Bottom of the lowest band, from local energies, in an oblique lattice with plane group p2

A particle in the infinite continuum has H = −∇² + V, where

V = −2.5 C₁ − 0.8 C₂
C₁ = cos x
C₂ = cos(2x − y)

The coordinates are the phases bᵢ·r of the cell's reciprocal basis, so ∇² = ∂x² + 0.5∂x∂y + 2∂y², with energies in units of ħ²b₁²/2m. Reciprocal vectors G = (h, j) have integer entries, and |G|² = h² + 0.5hj + 2j². Bound the least energy E₀, which is measured from V's mean.

Bounds are rounded outwards (lower ones down, upper ones up). Percentages come from the printed numbers.

Term by term, V ≥ v = −(2.5×1 + 0.8×1) = −3.3. To improve on E₀ ≥ −3.3, write H = (∇ + ∇S)†·(∇ + ∇S) + ε, with S real and periodic. Here ε = V + ∇²S − |∇S|² is the local energy of exp(−S). The first term is nonnegative and annihilates exp(−S), so min ε ≤ E₀ ≤ max ε (Barta).

Build S from C₁ and C₂. Each symmetrized wave C below has −∇²C = tC, so its coefficient in ∇Cᵢ·∇Cⱼ is that in CᵢCⱼ times (tᵢ + tⱼ − t)/2.

wave | t | size at most
C₁ | 1 | 1
C₂ | 5 | 1
C₃ = cos(x − y) | 2.5 | 1
C₄ = cos 2x | 4 | 1
C₅ = cos(3x − y) | 9.5 | 1
C₆ = cos(4x − 2y) | 20 | 1

C₁² = 1/2 + (1/2) C₄, so |∇C₁|² = 1/2 − (1/2) C₄
C₁C₂ = (1/2) C₃ + (1/2) C₅, so ∇C₁·∇C₂ = (7/8) C₃ − (7/8) C₅
C₂² = 1/2 + (1/2) C₆, so |∇C₂|² = 5/2 − (5/2) C₆

For S = s₁C₁ + s₂C₂, ε has mean −0.5 s₁² − 2.5 s₂², and its terms include C₁ times −2.5 − s₁ and C₂ times −0.8 − 5 s₂.

The coefficients −2.5 and −0.16 would make ∇²S cancel V. Tuned for a term-by-term estimate, S = −0.22 C₁ − 0.16 C₂ gives
ε = −0.0882 − 2.28 C₁ − 0.0616 C₃ + 0.0242 C₄ + 0.0616 C₅ + 0.064 C₆.
The waves add up to at most 2.492 in size, so E₀ ≥ −2.59.

Tuned for the true minimum, S = −0.86 C₁ − 0.12 C₂ gives
ε = −0.4058 − 1.64 C₁ − 0.2 C₂ − 0.1806 C₃ + 0.3698 C₄ + 0.1806 C₅ + 0.036 C₆.
At (0, 0), ε ≈ −1.84, and subdivision proves −1.93 ≤ ε ≤ 1.9 everywhere.

Since min ε is concave in S, it can be maximized numerically, and then proved by subdivision. The listed waves join S in order of their terms' sizes in the last ε above. The shortfall is measured from the upper end of −1.531457 ≤ E₀ ≤ −1.531456, which Ritz's method and a Schur complement give in 437 fully symmetric functions (the ground state is positive, so it has that symmetry).

waves in S | rounded coefficients of C₁, C₂ | E₀ ≥ | relative shortfall | time
C₁ and C₂ | −0.86, −0.12 | −1.921 | 25% | 47 ms
+ C₃, C₄ | −1.3, −0.07 | −1.642 | 7.2% | 54 ms
+ C₅, C₆ | −1.3, −0.08 | −1.612 | 5.3% | 53 ms
+ 6 more from the previous row's ε | −1.4, −0.09 | −1.551 | 1.3% | 0.1 s
+ 12 more from the previous row's ε | −1.6, −0.10 | −1.5347 | 0.21% | 0.5 s
+ 24 more from the previous row's ε | −1.6, −0.10 | −1.53178 | 0.021% | 3.3 s

Add one wave to C₁ and C₂ and optimize again. C₃ with a rounded coefficient of −0.14 gives E₀ ≥ −1.711 (removing 54% of the shortfall), C₄ with 0.082 gives −1.820 (26%), C₅ with 0.037 gives −1.770 (39%) and C₆ with 0.0066 gives −1.836 (22%).

Second-order perturbation theory gives −2.5²×(1/2)/1 − 0.8²×(1/2)/5 ≈ −3.189, which is provably too low, by about 108% of |E₀|.